Six quantum particles joined as a network of 12 bonds: bounds from springs

Six distinguishable particles of mass 1, except that number 6 has mass 4, move in the three-dimensional continuum at zero total momentum. They are bonded along 12, 13, 14, 16, 23, 24, 25, 26, 34, 35, 45, 56, and H = Σpᵢ²/2mᵢ + Σ_bonds v(r), with ħ = 1. Bound the ground-state energy E for v = −1/√r and v = r⁶.

Bounds are rounded outwards (lower ones down, upper ones up), and the constants in their formulas in the safe direction. Percentages come from the printed numbers.

If the kinetic energy is at least Σap², with each p conjugate to its bond, then E is at least the sum of the lowest levels e(a) of ap² + v. The naive split divides each particle's 1/2m equally among its bonds. Any springs kr²/2 on the bonds give a split that wastes nothing: if their ground state has ⟨r²⟩ = (3/2)D on a bond, then a = kD²/2 and p = Σₗ⟨rₗ·r⟩pₗ/⟨r²⟩ (optimized Hall–Post). In the tables D, a and e are rounded down in turn, and sums count each bond of a row. For k = 1 the normal modes' z = ω² solve (z − 4)(z − 5)(z − 6)(4z² − 27z + 27) = 0, and are 1.22, 4, 5, 5.53, 6, so Σω = ΣD ≈ 10.14.
bonds | naive a | D | a
12, 25 | 1/8 + 1/10 = 9/40 | 0.86237 | 0.37184
13, 14, 35, 45 | 1/8 + 1/8 = 1/4 | 0.90803 | 0.41225
16, 56 | 1/8 + 1/24 = 1/6 | 0.73737 | 0.27185
23, 24 | 1/10 + 1/8 = 9/40 | 0.86215 | 0.37165
26 | 1/10 + 1/24 = 17/120 | 0.69150 | 0.23908
34 | 1/8 + 1/8 = 1/4 | 0.89442 | 0.39999

For v = −1/√r, scaling gives e(a) ≥ −0.438042/a^(1/3). The best springs obey k ∝ 1/D^(5/4), solved by iteration (0.04 s) and rounded.
bond | naive e | e at k = 1 | tuned k | D | a | e
12 (×2) | −0.7203 | −0.6092 | 0.68 | 1.0294 | 0.3602 | −0.6157
13 (×4) | −0.6954 | −0.5886 | 0.59 | 1.1438 | 0.3859 | −0.6017
16 (×2) | −0.7960 | −0.6762 | 0.89 | 0.8269 | 0.3042 | −0.6514
23 (×2) | −0.7203 | −0.6093 | 0.64 | 1.0709 | 0.3669 | −0.6119
26 | −0.8403 | −0.7058 | 1 | 0.7521 | 0.2828 | −0.6674
34 | −0.6954 | −0.5946 | 0.59 | 1.1547 | 0.3933 | −0.5979
Summing over bonds gives E ≥ −8.7905 (naive), −7.4442 (k = 1) and −7.4301 (tuned k). Parabolas α + 0.105 kr²/2 that touch v lie above it, so envelope theory gives Σα + (3/2)Σω ≤ −10.1859 + 12.5635 × √0.105, and E ≤ −6.1148. A Gaussian with variances sD has ⟨H⟩ ≤ 3.1409/s − 10.281/s^(1/4), so E ≤ −7.2122 at s = 1.31. Write it as exp(−ρ²/4s). Any function of this hyperradius ρ sees at most −0.83758∇² − 19.801/√ρ in 15 dimensions, the operator that reproduces those terms, so E ≤ −7.2592. A sum of 50 Gaussians reaches −7.3150 (13 s).
Thus −7.4301 ≤ E ≤ −7.3150. Relative to the best upper bound, the three splits fall short by 20%, 1.8% and 1.6%, and the envelope misses by 16%. Tuning the springs closes 11% of the gap left at k = 1.

For v = r⁶, scaling gives e(a) ≥ 4.33859 a^(3/4). The best springs obey k ∝ D², solved by iteration (0.05 s) and rounded.
bond | naive e | e at k = 1 | tuned k | D | a | e
12 (×2) | 1.417 | 2.0659 | 0.95 | 0.90015 | 0.38487 | 2.1199
13 (×4) | 1.533 | 2.2321 | 1 | 0.92576 | 0.42851 | 2.2978
16 (×2) | 1.131 | 1.6334 | 0.77 | 0.80990 | 0.25253 | 1.5455
23 (×2) | 1.417 | 2.0651 | 0.93 | 0.89084 | 0.36902 | 2.0541
26 | 1.001 | 1.4833 | 0.7 | 0.77445 | 0.20992 | 1.3455
34 | 1.533 | 2.1821 | 0.96 | 0.90815 | 0.39587 | 2.1652
Summing over bonds gives E ≥ 16.596 (naive), 24.1226 (k = 1) and 24.1409 (tuned k). Parabolas α + 3.4 kr²/2 that touch v lie below it, so envelope theory gives Σα + (3/2)Σω ≥ −8.978 + 14.597 × √3.4, and E ≥ 17.937. A Gaussian with variances sD has ⟨H⟩ ≤ 3.6494/s + 873.86 s³, so E ≤ 25.192 at s = 0.193. Functions of its hyperradius see at most −0.97318∇² + 0.18037 ρ⁶ in 15 dimensions, so E ≤ 24.837. A sum of 50 Gaussians reaches 24.549 (7.6 s).
Thus 24.1409 ≤ E ≤ 24.549. Relative to the best upper bound, the three splits fall short by 32%, 1.7% and 1.7%, and the envelope misses by 27%. Tuning the springs closes 4% of the gap left at k = 1.